Gap of a valence-bond solid of spins 3/2 and 2

An infinite chain repeats the sites A, B, C, D, of spins 3/2, 3/2, 2, 2. H = Σhᵢ has P(3) on AB, P(5/2) + 3P(7/2) on BC, P(3) + 3P(4) on CD and P(5/2) + 3P(7/2) on DA, where P(J) projects two neighbours on total spin J. Bound the bulk gap Δ.

All bounds are rounded outwards (lower ones down, upper ones up). The percentage width comes from the printed bounds, as does the percentage after “at least”, which is rounded down.

The ground state Ω has n = 1, 2, 2, 2 spin-½ singlets on AB, BC, CD, DA, which caps J at 2, 3/2, 2, 3/2, and is unique by the AKLT argument. With x = Sᵢ·Sᵢ₊₁:
AB: J = 0, 1, 2, 3 has x = −15/4, −11/4, −3/4, 9/4, so h = (4x + 15)(4x + 11)(4x + 3)/5760
BC, DA: J = 1/2, 3/2, 5/2, 7/2 has x = −9/2, −3, −1/2, 3, so h = −(2x + 9)(x + 3)(x − 10)/210
CD: J = 0, 1, 2, 3, 4 has x = −6, −5, −3, 0, 4, so h = −(x + 6)(x + 5)(x + 3)(x − 7)/630

Upper bounds. The single mode ΣuᵢSᵢᶻΩ is orthogonal to Ω. Sᵢᶻ raises a bond's total spin J by at most 1, so the bond costs K|uᵢ − uᵢ₊₁|², with K the product of the top J's probability, the mean squared matrix element and the first penalty. Correlations are ⟨SᵢᶻSⱼᶻ⟩ = (Sᵢ+1)(Sⱼ+1)/3 times −n/(n+2) for each bond between.
bond | J: probability | squared element | K | −n/(n+2)
AB | 0: 1/6, 1: 5/12, 2: 5/12 | 2 → 3: 7/20 | 7/48 | −1/3
BC | 1/2: 1/2, 3/2: 1/2 | 3/2 → 5/2: 7/10 | 7/20 | −1/2
CD | 0: 1/5, 1: 9/20, 2: 7/20 | 2 → 3: 4/5 | 7/25 | −1/2
DA | 1/2: 1/2, 3/2: 1/2 | 3/2 → 5/2: 7/10 | 7/20 | −1/2
For uᵢ = (−1)ⁱ a cell has energy 1351/300 and squared norm 1619/69, so Δ ≤ 0.192. Optimizing a plane wave that alters Ω's matrix-product tensors on 1, 2, 3 sites (19, 79, 303 parameters, 0.2 s) gives Δ ≤ 0.189, 0.1599, 0.1586 at a phase per cell of 0. On 2 sites, waves with Sᶻ = 0, 1, 2 give 0.1599, 0.1599, 0.454.

On three sites the penalized spins of the two bonds overlap by 6j symbols. The lowest sectors of h₁ + h₂ with several states in which both bonds can be penalized:
sites | total spin | bond spins | overlaps | least nonzero level
ABC | 1 | 3 × 5/2 | [[√2/10]] | 50E² − 100E + 49 = 0, E = (10 − √2)/10
ABC | 2 | 3 × 5/2,7/2 | [[3√21/35,√7/35]] | 175E³ − 875E² + 1195E − 441 = 0, E = 0.6036
ABC | 3 | 3 × 5/2,7/2 | [[9√7/35,√70/35]] | 175E³ − 875E² + 1114E − 252 = 0, E = 0.2873
BCD | 3/2 | 5/2,7/2 × 3 | [[3√21/35], [√7/35]] | 175E³ − 875E² + 1195E − 441 = 0, E = 0.6036
BCD | 5/2 | 5/2,7/2 × 3,4 | [[13√14/70,3√30/70], [3√42/70,√10/70]] | 6125E⁴ − 49000E³ + 129250E² − 119310E + 21168 = 0, E = 0.2298
BCD | 7/2 | 5/2,7/2 × 3,4 | [[2√105/35,4/7], [√70/14,√6/14]] | 245E³ − 1960E² + 4736E − 3231 = 0, E = 1.153
DAB has the same least levels as ABC.
CDA has the same least levels as BCD.
Over all sectors, listed or not, the nonzero levels are at least 0.2873 on ABC and DAB; 0.2297 on BCD and CDA. As H² ≥ Σ(hᵢ + hᵢ₊₁)² − Σhᵢ², and h² is at most its largest weight times h, H² ≥ γH holds with γ, set by CD, equal to 0.2297 + 0.2297 − 3, which is not positive.

Lower bounds. Let εₘ be the least nonzero level of m consecutive terms with open ends. Terms more than 1 apart commute, so their products are ≥ 0, and ‖h‖ ≤ 3. Squaring the block and adding its translates, as Knabe did, then gives Δ ≥ (mεₘ − 3)/(m − 1), which no length below makes positive. More flexibly, a semidefinite program makes Σᵢⱼhᵢhⱼ/(m − |i − j|) − γΣhᵢ/m + Y⊗1 − 1⊗Y ≥ 0 on the block, where Y acts on the excited states of m − 1 terms, within each total spin. Over all translates Y cancels and only distant products are missing, so H² ≥ γH and Δ ≥ γ.
m | largest matrix | εₘ ≥ | its total spin and sites | unknowns in Y | γ | seconds
2 | 4 | 0.2297 | 5/2, BCD | 7 | fails (≈ −0.55) | 0.05
3 | 13 | 0.2073 | 1, BCDA | 92 | 0.0565 | 0.2
4 | 52 | 0.1892 | 5/2, ABCDA | 1225 | 0.1522 | 1
5 | 216 | 0.1904 | 3, ABCDAB | – | not run | 0.4

What mattered at m = 4. Each version of that inequality is limited by a worst block state (uncertified), whose products at distance 0, 1, … add up to about the best γ, in units of its energy. With Y = 0 it has 16, 34, 34, 16% of its energy on successive terms (averaged over degenerate states), whereas Y forces equal shares, on average over where the block starts.
version | % of its energy in the leading parts of h | products by distance | γ
Y = 0 | CD(3): 41, BC(5/2): 23, DA(5/2): 23, AB(3): 11, the rest: 2 | 1.037, −1.220, 0.151, 0.001 | none
no products beyond distance 1 | CD(3): 31, BC(5/2): 24, DA(5/2): 24, AB(3): 19, the rest: 3 (100% in all before rounding) | 1.058, −1.170 | none
full | CD(3): 33, BC(5/2): 24, DA(5/2): 24, AB(3): 18, the rest: 1 | 1.031, −1.011, 0.130, 0.002 | 0.1522

So 0.1522 ≤ Δ ≤ 0.1586, a width of 4.0% of the upper bound. The bound from the best explicit u above is too high by at least 21%.